Hydrogen in a three-quarter ball: local-energy bounds

In atomic units, H = −½∇² − 1/r acts in the 3D continuum region r < 4, 0 < φ < 3π/2, with ψ = 0 at r = 4 and ψ = 0 on the flat part of the boundary. The wave function is regular at r = 0. Bound E, the lowest level with the angular factor (sin θ)^(2/3) sin(2φ/3), from both sides. Levels are counted within that sector.

Bounds, including intermediate ones, are rounded outwards (lower ones down, upper ones up). Gaps and shortfalls come from the printed numbers.

Removing the wall at r = 4 lowers every level, to the Coulomb level n = 2/3 + 1 = 5/3, so E ≥ −1²/(2·(5/3)²) = −0.1800. A share 0.59 of the kinetic energy holds −1/r above its level n = 5/3, −0.18/0.59. The other 0.41 sees the empty cavity, whose lowest level exceeds 0.5138, so E ≥ 0.41·0.5138 − 0.18/0.59 ≥ −0.09443. The tangent 1/r ≤ (5/9)/r² + 9/20 turns the empty cavity's Bessel order 7/6 into 1/2. That function's first positive zero exceeds 3.141, so E ≥ 3.141²/32 − 9/20 ≥ −0.1417.

The angular factor is an eigenfunction of the angular Laplacian with eigenvalue −10/9. Put r = 4x and write the radial function as r^(2/3) f(x). On 0 < x < 1,
  Hf = [−3x f″ − 10f′ − 24f]/(96x).
The boundary condition is f(1) = 0. If f > 0 inside, E lies between the extremes of the local energy e = Hf/f (Barta). For e to stay finite, f needs f′(0) = −(12/5)f(0) (the cusp) and f″(1) = −(10/3)f′(1).

For f = a₀ + a₁x + a₂x² + a₃x³ that means 12a₀ + 5a₁ = 0, a₀ + a₁ + a₂ + a₃ = 0 and 5a₁ + 13a₂ + 24a₃ = 0, so f = 55 − 132x + 108x² − 31x³ = (1 − x)(55 − 77x + 31x²). Then e = (15 − 31x)/(220 − 308x + 124x²), which is least at x = 1 and greatest at x = 0, so −4/9 ≤ E ≤ 3/44.

Degree 5 allows:
  f = (1 − x)(150 − 210x + 132x² − 47x³ + 8x⁴) = 150 − 360x + 342x² − 179x³ + 55x⁴ − 8x⁵,
  f′ = −360 + 684x − 537x² + 220x³ − 40x⁴,
  f″ = 684 − 1074x + 660x² − 160x³,
  96x·Hf = −252x + 384x² + 116x³ − 440x⁴ + 192x⁵,
  e = (−63 + 33x + 62x² − 48x³)/(3600 − 5040x + 3168x² − 1128x³ + 192x⁴).
Expand both polynomials in x^j(1 − x)^(4 − j):
j | numerator | denominator | ratio
0 | −63 | 3600 | −0.01750
1 | −219 | 9360 | −0.02340
2 | −217 | 9648 | −0.02249
3 | −77 | 4488 | −0.01716
4 | −16 | 792 | −0.02020
The denominators are positive, so f has no other zero and e is a weighted mean of the ratios. Rows 1 and 3, rounded outwards, prove −0.02340 ≤ E ≤ −0.01715. Subdivision sharpens that to −0.02128 ≤ E ≤ −0.01750, with e least near x = 0.45.

Degree 8 does better:
  f = (1 − x)(8910 − 12474x + 7948x² − 3151x³ + 889x⁴ − 191x⁵ + 31x⁶ − 3x⁷) = 8910 − 21384x + 20422x² − 11099x³ + 4040x⁴ − 1080x⁵ + 222x⁶ − 34x⁷ + 3x⁸,
  f′ = −21384 + 40844x − 33297x² + 16160x³ − 5400x⁴ + 1332x⁵ − 238x⁶ + 24x⁷,
  f″ = 40844 − 66594x + 48480x² − 21600x³ + 6660x⁴ − 1428x⁵ + 168x⁶,
  96x·Hf = −17756x + 42624x² − 40664x³ + 21840x⁴ − 7380x⁵ + 1336x⁶ + 72x⁷ − 72x⁸,
  e = (−4439 + 6217x − 3949x² + 1511x³ − 334x⁴ + 18x⁶)/(213840 − 299376x + 190752x² − 75624x³ + 21336x⁴ − 4584x⁵ + 744x⁶ − 72x⁷).
Expand both polynomials in x^j(1 − x)^(7 − j):
j | numerator | denominator | ratio
0 | −4439 | 213840 | −0.0207585
1 | −24856 | 1197504 | −0.0207565
2 | −59866 | 2885136 | −0.0207498
3 | −80344 | 3871896 | −0.0207506
4 | −64805 | 3123240 | −0.0207493
5 | −31390 | 1513200 | −0.0207441
6 | −8456 | 407472 | −0.0207523
7 | −976 | 47016 | −0.0207589
Rows 7 and 5 prove −0.0207589 ≤ E ≤ −0.0207441. Subdivision sharpens that to −0.0207589 ≤ E ≤ −0.0207490, with e least at x = 1.

The next level in the sector is Δ ≈ 1.01 higher. Polynomials fitted to flatten e about a numerical solution's energy, checked exactly, give:
degree | lower | upper | gap/Δ | seconds
5 | −0.0222 | −0.0191 | 0.0031 | 0.008
7 | −0.0207547 | −0.0207473 | 7.3e-6 | 0.01
9 | −0.0207508868 | −0.0207508775 | 9.2e-9 | 0.02

At E ≈ −0.02075 the eigenfunction's series begins 1 − 2.4x + 2.29x² − 1.25x³ + 0.453x⁴ − 0.121x⁵, and f/8910 begins 1 − 2.4x + 2.29x² − 1.25x³ + 0.453x⁴ − 0.121x⁵. The printed f of degree 8 has ⟨r⟩ ≈ 2.002, against 2.002 for the eigenfunction (both uncertified). Its bounds are 9.8e-6 Δ apart, while its mean energy agrees with E to 1e-8 Δ. The comparison bounds fall short of the best upper bound by 0.16 Δ (free atom), 0.073 Δ (shared kinetic energy) and 0.12 Δ (inverse-square tangent).

The sector's lowest level of H + g/r is concave in g, with slope ⟨1/r⟩. Local-energy bounds put it above 0.0372 at g = 0.1, above −0.0802 at g = −0.1 and below −0.0207 at g = 0. The two chords give 0.579 ≤ ⟨1/r⟩ ≤ 0.595.